Temple's bound with a proved gap for a 14-site piece of the square lattice in the Hubbard model

The sites, with one orbital each, lie on a square grid:

         1   2   3   4   5
 6   7   8       9  10  11
        12  13  14

The 16 nearest-neighbour bonds are 1–2–3–4–5, 6–7–8, 9–10–11, 12–13–14, 1–8, 3–9, 4–10, 5–11, 8–12 and 9–14. The Hamiltonian is H = −t Σ hᵢⱼ + U Σ nᵢ↑nᵢ↓, where hᵢⱼ = Σσ (c†ᵢσ cⱼσ + h.c.) hops along a bond. Here t = 1 and U = 4, so energies are in units of t.

With five electrons and total spin 1/2, this finite lattice model has 19,110 multiplets, with energies E₀ ≤ E₁ ≤ …. We bound E₀ from both sides, using only products of the Hamiltonian with vectors.

Bounds are rounded outwards: lower ones (including Temple's ρ) down, and upper ones (the mean energies) up. Differences and percentages come from the printed numbers.

Temple's inequality says that a state with mean energy m and variance σ² gives E₀ ≥ m − σ²/(ρ − m), provided that m < ρ ≤ E₁. It follows from ⟨(H − E₀)(H − ρ)⟩ ≥ 0. A Ritz value for E₁ is an upper bound, so it can't serve as ρ. But the repulsion is positive, so no level Eⱼ falls as U grows, and at U = 0 all are known. The one-electron levels are ±2.5690, ±2.0264, ±1.5070, ±1.3799, ±0.9318, ±0.4492 and ±0.2207. Listing their occupations from the lowest up, the free doublets begin:

level | occupations | energy
E₀ | 221 | −10.6978
E₁ | 2201 | −10.5707
E₂ | 212 | −10.1784
E₃ | 22001 | −10.1226
E₄–E₅ | 2111 | −10.0513
E₆ | 2102 | −9.9242
E₇ | 220001 | −9.6400
E₈ | 122 | −9.6358
E₉–E₁₀ | 21101 | −9.6032
E₁₁ | 2021 | −9.5319
E₁₂–E₁₃ | 1211 | −9.5087
E₁₄–E₁₅ | 21011 | −9.4761
E₁₆ | 2200001 | −9.4115
E₁₇ | 2012 | −9.4048
E₁₈ | 1202 | −9.3816
E₁₉–E₂₀ | 211001 | −9.1206

The free E₁ gives ρ = −10.571, but at U = 4 the best trial state has m = −9.660029, which is above it. So start from E₁₉ ≥ −9.121 and raise U in steps, with the start and the steps planned from the numerical low spectrum up to the final U. Eⱼ ≥ x means that at most j levels lie below x, so finding i of them in a window under x leaves at most j − i below the window, there and at all larger U. Residuals verify each value to 10⁻⁴ (0.7 s in all, without the planning).

U | known | eigenvalues found below that | conclusion
0.5 | E₁₉ ≥ −9.121 | −9.1439, −9.1572, −9.1832, −9.2610, −9.2775, −9.2814, −9.2880, −9.3105, −9.3829, −9.3958, −9.4063, −9.4256 | E₇ ≥ −9.426
1.15 | E₇ ≥ −9.426 | −9.4404 | E₆ ≥ −9.441
1.7 | E₆ ≥ −9.441 | −9.4532, −9.4705 | E₄ ≥ −9.471
2 | E₄ ≥ −9.471 | −9.4957, −9.5308 | E₂ ≥ −9.531
3.9 | E₂ ≥ −9.531 | −9.5392 | E₁ ≥ −9.540

So ρ = −9.540 is valid at U = 4, whereas such a chain from E₁₄ or E₁₆ is estimated to end near −9.69 or −9.66. The trial states are Lanczos vectors grown from the free ground doublet, which has Σ⟨nᵢ↑nᵢ↓⟩ = 0.0322 + 0.0086 + 0.0283 + 0.0543 + 0.0157 + 0.0019 + 0.0260 + 0.1186 + 0.0457 + 0.0482 + 0.0132 + 0.0355 + 0.0246 + 0.0186 = 0.4714, and so m ≈ −10.6978 + 4×0.4714. The tridiagonal matrix begins with −8.81, −1.13, 1.61, 1.88, 0.70 on its diagonal and 2.37, 3.35, 6.53, 4.62 beside it. Lehmann's bound is Temple's for the vector of the same Krylov space that makes it highest. Widths are shares of the 0.848 that m gains in all.

Lanczos steps | m ≥ E₀ | σ² | ρ − m | Temple | width | Lehmann | width
0 | −8.812 | 5.61 | −0.728 | no bound | – | no bound | –
1 | −9.484 | 0.835 | −0.056 | no bound | – | no bound | –
2 | −9.5672 | 0.350 | 0.0272 | −22.5 | 1525% | −20.3 | 1266%
3 | −9.6149 | 0.137 | 0.0749 | −11.45 | 216% | −10.89 | 150%
4 | −9.633236 | 0.070556 | 0.093236 | −10.39 | 89% | −10.08 | 53%
6 | −9.648 | 0.0243 | 0.108 | −9.88 | 27% | −9.75 | 12%
8 | −9.6542 | 0.0126 | 0.1142 | −9.77 | 14% | −9.691 | 4.3%
10 | −9.657 | 0.00565 | 0.117 | −9.706 | 5.8% | −9.672 | 1.8%
12 | −9.6583 | 0.00298 | 0.1183 | −9.684 | 3.0% | −9.6651 | 0.80%
15 | −9.6592 | 0.000871 | 0.1192 | −9.6666 | 0.87% | −9.6614 | 0.26%
20 | −9.65969 | 0.000489 | 0.11969 | −9.6638 | 0.48% | −9.66016 | 0.055%
25 | −9.659992 | 0.000119 | 0.119992 | −9.66099 | 0.12% | −9.660076 | 0.0099%
30 | −9.660029 | 0.000011 | 0.120029 | −9.660121 | 0.011% | −9.660048 | 0.0022%

Taking E₀ ≈ −9.660029, after eight steps the upper bound is off by 0.0058 and Temple's by 0.11. The inequality allows the admixed states to sit at ρ, 0.120 above E₀, while their typical excitation energy σ²/(m − E₀) is 0.0126/0.0058 ≈ 2.2. The numerical E₁ ≈ −9.527 in place of ρ would narrow Temple's last bracket by a factor of 1.11. Temple's last bound is −9.660121, and Lehmann's best gives −9.660048 ≤ E₀ ≤ −9.660029. This doublet is nondegenerate, with the next at least 0.120029 higher.